BC¹⁰⁺ at a bond length of 6, lowest δ state: a moment bootstrap for the energy, and which identities to add

An electron moves around two fixed nuclei on the z axis: A, of charge 6, at z = −3, and B, of charge 5, at z = 3. Its distances are a from A and b from B. E is the lowest level with angular momentum 2 about the z axis. In atomic units, without the constant Coulomb energy between A and B,
  H = −∇²/2 + V, with V = −6/a − 5/b.
A large variational calculation gives E ≈ −2.82006 (computed), and the continuum for this symmetry starts at 0. The task is to prove a lower bound without a basis set.

Use the prolate spheroidal coordinates λ = (a + b)/6 and μ = (a − b)/6, and let p = λ² − μ², so that λ ≥ 1, −1 ≤ μ ≤ 1 and V = μ/(3p) − 11λ/(3p). The lowest state is unique and has no nodes beyond those that its symmetry forces, so it is χ times a function of λ and μ, where χ = (x + iy)². As ∇²χ = 0, ∇²(χf) = χΔf, where Δf = ∇²f + 2∇χ·∇f/χ. Then
  |∇λ|² = (λ² − 1)/(9p), |∇μ|² = (1 − μ²)/(9p), ∇λ·∇μ = 0, Δλ = 2λ/(3p), Δμ = −2μ/(3p).

Let ψ be the lowest state, ⟨X⟩ the mean of X with weight |ψ|², and g = ∇ ln(ψ/χ). For any function f, ⟨f(H − E)⟩ = 0, which after integrating by parts reads
  ⟨f|g|²/2 + f(V − E) − Δf/4⟩ = 0.
For any vector field Y, integrating by parts gives
  ⟨Y·g + div Y/2⟩ = 0,
where div includes the weight |χ|², so that div(h∇v) = ∇h·∇v + hΔv. Here Y and ∇f must stay bounded near the charges, have no jumps, and grow at most like a power, so that no boundary term is left. The bootstrap keeps a few of these identities, forgets that they come from a wave function, and allows any probability distribution of the configuration and of g that satisfies them. The bound is the lowest energy of any allowed distribution. An identity that this distribution already satisfies can't improve it alone. One that it violates may not either, if other distributions tie with it. To prove a bound, add the identities with multipliers, so that f and Y become sums. Completing the square in g gives
  ⟨f(V − E) − Δf/4 + div Y/2 − |Y|²/(2f)⟩ ≤ 0, provided that f ≥ 0.
So if the function in these brackets is nowhere negative with E₀ in place of E, then (E − E₀)⟨f⟩ ≥ 0, and E ≥ E₀. “Proved” means that this was verified rigorously for all configurations by Bernstein subdivision. Proved bounds are rounded down, and the gaps and their percentages come from the bounds and E as printed. Limits are for ε → 0⁺, and a vanishing probability can still add to a mean that is large there. The distributions are rounded, so they meet even the kept identities only to within about 3% of their terms.

Each round scans a list of 28 simple identities for single additions, taking each f with its matching Y. It also looks for groups, by adding all the identities up to some degree and, if they gain, dropping the least useful in turn. It sets aside additions that gain too little, are numerically doubtful, or would bring more than 6 new identities or 17 in all. Of the rest it keeps the one with the largest estimate of ln(old gap/new gap)/(n + 1), even if another has a better bound. Here n is the number of identities added, and the gap is to the computed E. Any other additions shown are picked afterwards, and only if their bounds are worse and don't nearly tie. The tests on the distributions also come afterwards, and play no part in the choice.

Start with (1) and (2):
  (1) f = 1: ⟨|g|²⟩/2 + ⟨μ/p⟩/3 − 11⟨λ/p⟩/3 − E = 0.
  (2) Y = ∇λ: ⟨∇λ·g⟩ + ⟨λ/p⟩/3 = 0.
With f = 1 and Y = 12∇λ, E ≥ −8 is proved, which leaves a gap of 5.2 to the computed E.
The allowed distribution with the lowest energy is about this one (computed), which no wave function has:
  probability 1 at λ = 1/ε + 1, μ = 0 (far away, in the midplane), with g = −12∇λ
  probability 8ε at λ = 1, μ = ε − 1 (at A), with g = −12∇λ

Round 1. Some of the candidate identities, tested on this distribution with E = −8:
  (3) Y = μ∇λ: ⟨μ∇λ·g⟩ + ⟨λμ/p⟩/3 = 0.
    Here the left side is 0 − 1.33 ≈ −1.33.
  (4) Y = μ∇μ: ⟨μ∇μ·g⟩ + ⟨1/p⟩/18 − 7⟨μ²/p⟩/18 = 0.
    Here the left side is 0 + 0.22 − 1.56 ≈ −1.34.
  (5) Y = ∇μ: ⟨∇μ·g⟩ − ⟨μ/p⟩/3 = 0.
    Here the left side is 0 + 1.33 ≈ 1.33.
Adding identities to those kept so far would give (computed):
  (3): no gain (meaning under about 1% of what is left to gain)
  (4): E ≥ −3.0
  (5): E ≥ −6.7
Keep (4). With f = 1 and Y = 6.56∇λ − 7μ∇μ, E ≥ −2.975 is proved, which leaves a gap of 0.15.
The allowed distribution with the lowest energy is about this one (computed), which no wave function has:
  probability 1 at λ = 1.255, μ = −0.78 (1.4 from A), with g = −6.56∇λ − 5.46∇μ

Round 2. Some of the candidate identities, tested on this distribution with E = −2.975:
  (6) Y = μ²∇λ: ⟨μ²∇λ·g⟩ + ⟨λμ²/p⟩/3 = 0.
    Here the left side is −0.264 + 0.263 ≈ −0.001.
  (7) f = μ²: ⟨μ²|g|²⟩/2 − ⟨1/p⟩/18 + 7⟨μ²/p⟩/18 − 11⟨λμ²/p⟩/3 + ⟨μ³/p⟩/3 − E⟨μ²⟩ = 0.
    Here the left side is 1.27 − 0.06 + 0.24 − 2.90 − 0.16 + 1.81 ≈ 0.20.
  (5) as above.
    Here the left side is −0.246 + 0.269 ≈ 0.023.
  (8) f = λ: ⟨λ|g|²⟩/2 − ⟨λ/p⟩/6 − 11⟨λ²/p⟩/3 + ⟨λμ/p⟩/3 − E⟨λ⟩ = 0.
    Here the left side is 2.63 − 0.22 − 5.97 − 0.34 + 3.73 ≈ −0.17.
  (9) Y = λ∇λ: ⟨λ∇λ·g⟩ + 7⟨λ²/p⟩/18 − ⟨1/p⟩/18 = 0.
    Here the left side is −0.544 + 0.634 − 0.057 ≈ 0.033.
Adding identities to those kept so far would give (computed):
  (6) and (7): E ≥ −2.870
  (5): E ≥ −2.930
  (8) and (9): E ≥ −2.965
Keep (6) and (7). Leaving one of them out would give, for example (computed):
  (6) alone: no gain
  (7) alone: E ≥ −2.948
With f = 1 + 0.94μ² and Y = (6.4 + 6μ²)∇λ − 10.21μ∇μ, E ≥ −2.871 is proved, which leaves a gap of 0.051.
The allowed distribution with the lowest energy is about this one (computed), which no wave function has:
  probability 0.907 at λ = 1.262, μ = −0.69 (1.7 from A), with g = −6.39∇λ − 4.87∇μ
  probability 0.093 at λ = 1.26, μ = −1 (on the axis, 0.78 from A), with g = −6.39∇λ − 5.26∇μ

Round 3. Some of the candidate identities, tested on this distribution with E = −2.871:
  (10) f = μ: ⟨μ|g|²⟩/2 + ⟨μ/p⟩/6 − 11⟨λμ/p⟩/3 + ⟨μ²/p⟩/3 − E⟨μ⟩ = 0.
    Here the left side is −1.35 − 0.12 + 3.32 + 0.18 − 2.06 ≈ −0.03.
  (3) as above.
    Here the left side is 0.302 − 0.302 ≈ 0.000.
  (8) as above.
    Here the left side is 2.35 − 0.20 − 5.67 − 0.30 + 3.62 ≈ −0.20.
  (9) as above.
    Here the left side is −0.515 + 0.601 − 0.054 ≈ 0.032.
  (11) Y = λ∇μ: ⟨λ∇μ·g⟩ − ⟨λμ/p⟩/3 = 0.
    Here the left side is −0.291 + 0.302 ≈ 0.011.
  (5) as above.
    Here the left side is −0.230 + 0.240 ≈ 0.010.
Adding identities to those kept so far would give (computed):
  (8) and (9): E ≥ −2.867
  (5): E ≥ −2.858
  (3), (10) and (11): E ≥ −2.842
Keep (3), (10) and (11). Leaving one of them out would give, for example (computed):
  (3) and (10) alone: E ≥ −2.866
  (10) and (11) alone: E ≥ −2.860
With f = 1 − 0.62μ + 0.21μ² and Y = (5.53 − 4.2μ + 2.4μ²)∇λ + (2.5λ − 6.95μ)∇μ, E ≥ −2.843 is proved, which leaves a gap of 0.023.
The allowed distribution with the lowest energy is about this one (computed), which no wave function has:
  probability 0.886 at λ = 1.277, μ = −0.7 (1.7 from A), with g = −6.28∇λ − 5.24∇μ
  probability 0.082 at λ = 1.22, μ = −1 (on the axis, 0.66 from A), with g = −6.63∇λ − 5.46∇μ
  probability 0.017 at λ = 1, μ = 0.7 (between A and B, 0.90 from B), with g = −5.63∇λ + 3.54∇μ
  probability 0.015 at λ = 2.3, μ = 1 (on the axis, 3.9 from B), with g = −6.32∇λ + 2.03∇μ

Round 4. Some of the candidate identities, tested on this distribution with E = −2.843:
  (8) as above.
    Here the left side is 2.47 − 0.21 − 5.75 − 0.29 + 3.65 ≈ −0.13.
  (5) as above.
    Here the left side is −0.224 + 0.228 ≈ 0.004.
  (9) as above.
    Here the left side is −0.534 + 0.610 − 0.055 ≈ 0.021.
  (12) f = λ²: ⟨λ²|g|²⟩/2 + ⟨1/p⟩/18 − 7⟨λ²/p⟩/18 − 11⟨λ³/p⟩/3 + ⟨λ²μ/p⟩/3 − E⟨λ²⟩ = 0.
    Here the left side is 3.22 + 0.05 − 0.61 − 7.33 − 0.36 + 4.73 ≈ −0.30.
  (13) Y = λ²∇λ: ⟨λ²∇λ·g⟩ + 4⟨λ³/p⟩/9 − ⟨λ/p⟩/9 = 0.
    Here the left side is −0.703 + 0.888 − 0.138 ≈ 0.047.
Adding identities to those kept so far would give (computed):
  (5): E ≥ −2.8389
  (8) and (9): E ≥ −2.8349
  (12) and (13): E ≥ −2.8383
Keep (8) and (9). Leaving one of them out would give, for example (computed):
  (8) alone: no gain
With f = 1 + 1.41λ − 1.48μ + 0.67μ² and Y = (5.94 + 10λ − 10μ + 3μ²)∇λ + (6.9λ − 18.44μ)∇μ, E ≥ −2.8354 is proved, which leaves a gap of 0.015.
The allowed distribution with the lowest energy is about this one (computed), which no wave function has:
  probability 0.857 at λ = 1.255, μ = −0.7 (1.7 from A), with g = −6.52∇λ − 5.22∇μ
  probability 0.099 at λ = 1.26, μ = −1 (on the axis, 0.78 from A), with g = −6.4∇λ − 5.51∇μ
  probability 0.017 at λ = 1, μ = 0.76 (between A and B, 0.72 from B), with g = −6.02∇λ + 4.25∇μ
  probability 0.017 at λ = 2.1, μ = 1 (on the axis, 3.3 from B), with g = −6.33∇λ + 1.3∇μ
  probability 0.01 at λ = 4.6, μ = 0.1 (14 from B), with g = −6.94∇λ − 4.07∇μ

Round 5. Some of the candidate identities, tested on this distribution with E = −2.8354:
  (14) Y = μ³∇λ: ⟨μ³∇λ·g⟩ + ⟨λμ³/p⟩/3 = 0.
    Here the left side is 0.171 − 0.175 ≈ −0.004.
  (15) Y = λ²∇μ: ⟨λ²∇μ·g⟩ − ⟨λ²μ/p⟩/3 = 0.
    Here the left side is −0.364 + 0.362 ≈ −0.002.
  (16) f = μ³: ⟨μ³|g|²⟩/2 − ⟨μ/p⟩/6 + 2⟨μ³/p⟩/3 − 11⟨λμ³/p⟩/3 + ⟨μ⁴/p⟩/3 − E⟨μ³⟩ = 0.
    Here the left side is −0.76 + 0.11 − 0.28 + 1.92 + 0.13 − 1.04 ≈ 0.08.
  (17) Y = μ²∇μ: ⟨μ²∇μ·g⟩ + ⟨μ/p⟩/9 − 4⟨μ³/p⟩/9 = 0.
    Here the left side is −0.110 − 0.076 + 0.185 ≈ −0.001.
  (18) f = λμ: ⟨λμ|g|²⟩/2 + ⟨λμ²/p⟩/3 − 11⟨λ²μ/p⟩/3 − E⟨λμ⟩ = 0.
    Here the left side is −1.66 + 0.24 + 3.98 − 2.34 ≈ 0.22.
  (19) Y = λμ∇λ: ⟨λμ∇λ·g⟩ + 7⟨λ²μ/p⟩/18 − ⟨μ/p⟩/18 = 0.
    Here the left side is 0.349 − 0.422 + 0.038 ≈ −0.035.
  (5) as above.
    Here the left side is −0.226 + 0.229 ≈ 0.003.
Adding identities to those kept so far would give (computed):
  (15): E ≥ −2.8338
  (14) and (16): E ≥ −2.8284
  (17): E ≥ −2.8332
  (18) and (19): E ≥ −2.8318
  (5): E ≥ −2.8345
Keep (14) and (16). Leaving one of them out would give, for example (computed):
  (14) alone: E ≥ −2.8347
  (16) alone: E ≥ −2.8327
With f = 1 + 2.822λ − 2.97μ + 2.324μ² + 1.1μ³ and Y = (5.07 + 20λ − 21.3μ + 12.23μ² + 8μ³)∇λ + (12.3λ − 33.164μ)∇μ, E ≥ −2.8288 is proved, which leaves a gap of 0.0087.
The allowed distribution with the lowest energy is about this one (computed), which no wave function has:
  probability 0.565 at λ = 1.262, μ = −0.85 (1.2 from A), with g = −6.47∇λ − 5.4∇μ
  probability 0.41 at λ = 1.238, μ = −0.55 (2.1 from A), with g = −6.61∇λ − 5.03∇μ
  probability 0.011 at λ = 5.3, μ = −0.1 (16 from A), with g = −6.96∇λ − 4.21∇μ
  probability 0.007 at λ = 1, μ = 0.7 (between A and B, 0.90 from B), with g = −5.8∇λ + 3.35∇μ
  probability 0.007 at λ = 1.6, μ = 1 (on the axis, 1.8 from B), with g = −6.03∇λ + 2.26∇μ

Round 6. Some of the candidate identities, tested on this distribution with E = −2.8288:
  (17) as above.
    Here the left side is −0.116 − 0.080 + 0.198 ≈ 0.002.
  (5) as above.
    Here the left side is −0.236 + 0.240 ≈ 0.004.
  (20) Y = λμ∇μ: ⟨λμ∇μ·g⟩ + ⟨λ/p⟩/18 − 7⟨λμ²/p⟩/18 = 0.
    Here the left side is 0.206 + 0.070 − 0.284 ≈ −0.008.
Adding identities to those kept so far would give (computed):
  (17): E ≥ −2.8235
  (5): E ≥ −2.8282
  (20): E ≥ −2.8274
Keep (17). With f = 1 + 1.684λ − 0.658μ + 0.209μ² + 0.75μ³ and Y = (5.089 + 12λ − 5.3μ + 0.7μ² + 5μ³)∇λ + (9.25λ − 17.274μ − 9.5μ²)∇μ, E ≥ −2.8236 is proved, which leaves a gap of 0.0035.
The allowed distribution with the lowest energy is about this one (computed), which no wave function has:
  probability 0.561 at λ = 1.248, μ = −0.86 (1.2 from A), with g = −6.57∇λ − 5.79∇μ
  probability 0.37 at λ = 1.211, μ = −0.56 (2.0 from A), with g = −6.56∇λ − 5.36∇μ
  probability 0.059 at λ = 1.895, μ = −0.53 (4.1 from A), with g = −6.71∇λ − 5.35∇μ
  probability 0.007 at λ = 4.5, μ = −1 (on the axis, 11 from A), with g = −6.91∇λ − 5.68∇μ
  probability 0.003 at λ = 1, μ = 0.73 (between A and B, 0.81 from B), with g = −5.96∇λ + 3.23∇μ

Round 7. Some of the candidate identities, tested on this distribution with E = −2.8236:
  (12) as above.
    Here the left side is 3.85 + 0.06 − 0.63 − 7.57 − 0.41 + 5.01 ≈ 0.31.
  (5) as above.
    Here the left side is −0.253 + 0.258 ≈ 0.005.
  (19) as above.
    Here the left side is 0.432 − 0.474 + 0.043 ≈ 0.001.
  (20) as above.
    Here the left side is 0.221 + 0.071 − 0.299 ≈ −0.007.
Adding identities to those kept so far would give (computed):
  (19): no gain
  (5) and (12): E ≥ −2.8213
  (20): E ≥ −2.8234
Keep (5) and (12). Leaving one of them out would give, for example (computed):
  (12) alone: E ≥ −2.8228
  (5) alone: no gain
With f = 1 − 0.033λ − 0.372μ + 0.032λ² − 0.0415μ² + 0.17μ³ and Y = (5.4522 + 0.8λ − 2.4μ − 0.4μ² + 1.1μ³)∇λ + (3.8 + 0.03λ − 5.8737μ − 2.8μ²)∇μ, E ≥ −2.82129 is proved, which leaves a gap of 0.0012.
One more round was tried, but did not end in a better proved bound.

With 15 identities, the gap is 0.024% of the first one, and 0.044% of the binding energy.